Barta's bound for the XY model on a gyroelongated triangular cupola

For 15 spins 1/2, H = Σ (−SᵢˣSⱼˣ − SᵢʸSⱼʸ) over 33 bonds: the path 1–2–…–12, 1–6, 1–7, 1–8, 1–13, 2–8, 2–9, 2–13, 3–9, 3–10, 3–14, 4–10, 4–11, 4–14, 5–11, 5–12, 5–15, 6–12, 6–15, 7–12, 13–14, 13–15, 14–15. Bound the lowest energy E with total Sᶻ = 1/2, and the step from E to the lowest energy with Sᶻ = 3/2.

Bounds are rounded outwards (lower ones down, upper ones up) unless marked “about”, and the stars' minima are rounded down. Errors and the step's range come from the printed bounds.

Every exchange element is −1/2, though the graph has odd loops, so E ≥ min Hψ/ψ for any ψ > 0 on the 6435 configurations with 7 spins down. If a counts antiparallel bonds, ψ = 1 has Hψ/ψ = −0.5a. As a is at most 23 and averages 33×2×7×8/(15×14) = 88/5, −11.5 ≤ E ≤ −8.800.

Take ψ = tᵃ with t = 1.1. Exchanging an antiparallel bond's spins adds −½t^(the change in a) to the diagonal energy. The worst configuration at each a:
a | configurations | down spins of the worst | Hψ/ψ
23 | 60 | {1,3,5,7,9,11,13} | −½(3 + 5t⁻¹ + 10t⁻² + 4t⁻³ + t⁻⁴) ≥ −9.750
22 | 213 | {3…7,9,13} | −½(2t + 4 + 10t⁻¹ + 2t⁻² + 2t⁻³ + 2t⁻⁴) ≥ −9.907
21 | 516 | {2…7,13} | −½(7t + 1 + 6t⁻¹ + 5t⁻² + 2t⁻³) ≥ −9.895
20 | 744 | {1,4,5,6,9,10,13} | −½(7t + 5 + 7t⁻¹ + t⁻²) ≥ −9.946
19 | 918 | {1,2,4,5,6,10,13} | −½(2t³ + t² + 6t + 4 + 5t⁻¹ + t⁻²) ≥ −9.922
18 | 1071 | {1…6,13} | −½(4t³ + 8t + 2 + 4t⁻¹) ≥ −9.881
17 | 948 | {1,4,5,8,10,11,13} | −½(2t⁴ + 2t³ + 3t² + 3t + 5 + 2t⁻¹) ≥ −9.670
16 | 699 | {1,2,4,5,8,11,13} | −½(2t⁴ + 2t³ + 8t² + 4t) ≥ −9.836
15 | 540 | {1,2,4,8,10,11,13} | −½(t⁶ + 2t⁴ + 2t³ + 4t² + 3t + 3) ≥ −9.251
14 | 327 | {1,6,7,10,13,14,15} | −½(2t⁵ + 2t⁴ + 4t³ + 2t² + 2 + 2t⁻¹) ≥ −8.856
13 | 180 | {1,2,4,7,8,13,14} | −½(t⁶ + 3t⁴ + 2t³ + 3t² + 3t + t⁻²) ≥ −8.292
12 | 108 | {1,2,8,9,10,11,13} | −½(t⁶ + 4t⁴ + 4t³ + t² + 2t) ≥ −8.181
11 | 54 | {1,2,3,7,8,13,14} | −½(t⁶ + 2t⁴ + 4t³ + 3t² + t⁻¹) ≥ −7.282
10 | 33 | {1,6,7,8,13,14,15} | −½(3t⁵ + 4t⁴ + 2t³ + t) ≥ −7.225
9 | 24 | {1,2,3,7,8,9,10} | −½(2t⁵ + 4t⁴ + 3t³) ≥ −6.536
So E ≥ −9.946. Raising t worsens the row a = 19, and lowering it a = 20. Numerically, those values of a hold 18% and 19% of the true state's weight.

For comparison, a star of d bonds with Sᶻ = m has its lowest level at −Δ/4 − ½√((d+1)²/4 + (Δ² − 1)m²) if |m| ≤ (d − 1)/2, where Δ = 0 is the zz coupling. Its polarized states, at Δd/4, lie higher. H is half the sum of the stars of 4 and 5 bonds around every site, with the minima −½√(2.5² − 1×0.5²) and −6/4, so E ≥ ½(−9×1.225 − 6×1.5) = −10.0125.

The eigenvector certifies −9.26878 ≤ E ≤ −9.26877. Barta's and Rayleigh's bounds, each optimized, with parameters counted after symmetry and errors relative to that upper end:
  tᵃ (1 parameter): −9.945 (7.3%) and −9.222 (0.50%)
  a factor per bond and site (10 parameters): −9.814 (5.9%) and −9.230 (0.42%)
  + pairs at distance 2 (19 parameters, 0.2 s): −9.405 (1.5%) and −9.26793 (0.0091%)
  + all pairs (21 parameters, 0.2 s): −9.377 (1.2%) and −9.26815 (0.0067%)
Rayleigh's best t is about 1.149, and at its unrounded value Barta's bound is about −10.8.

With 6 spins down, such functions give [−9.053, −8.92642]. So by them alone the step lies between −9.053 + 9.26815 = 0.21515 and −8.92642 + 9.377 = 0.45058. That sector's eigenvector certifies [−8.92737, −8.92736], and the two eigenvectors narrow the difference to [0.3414, 0.34142].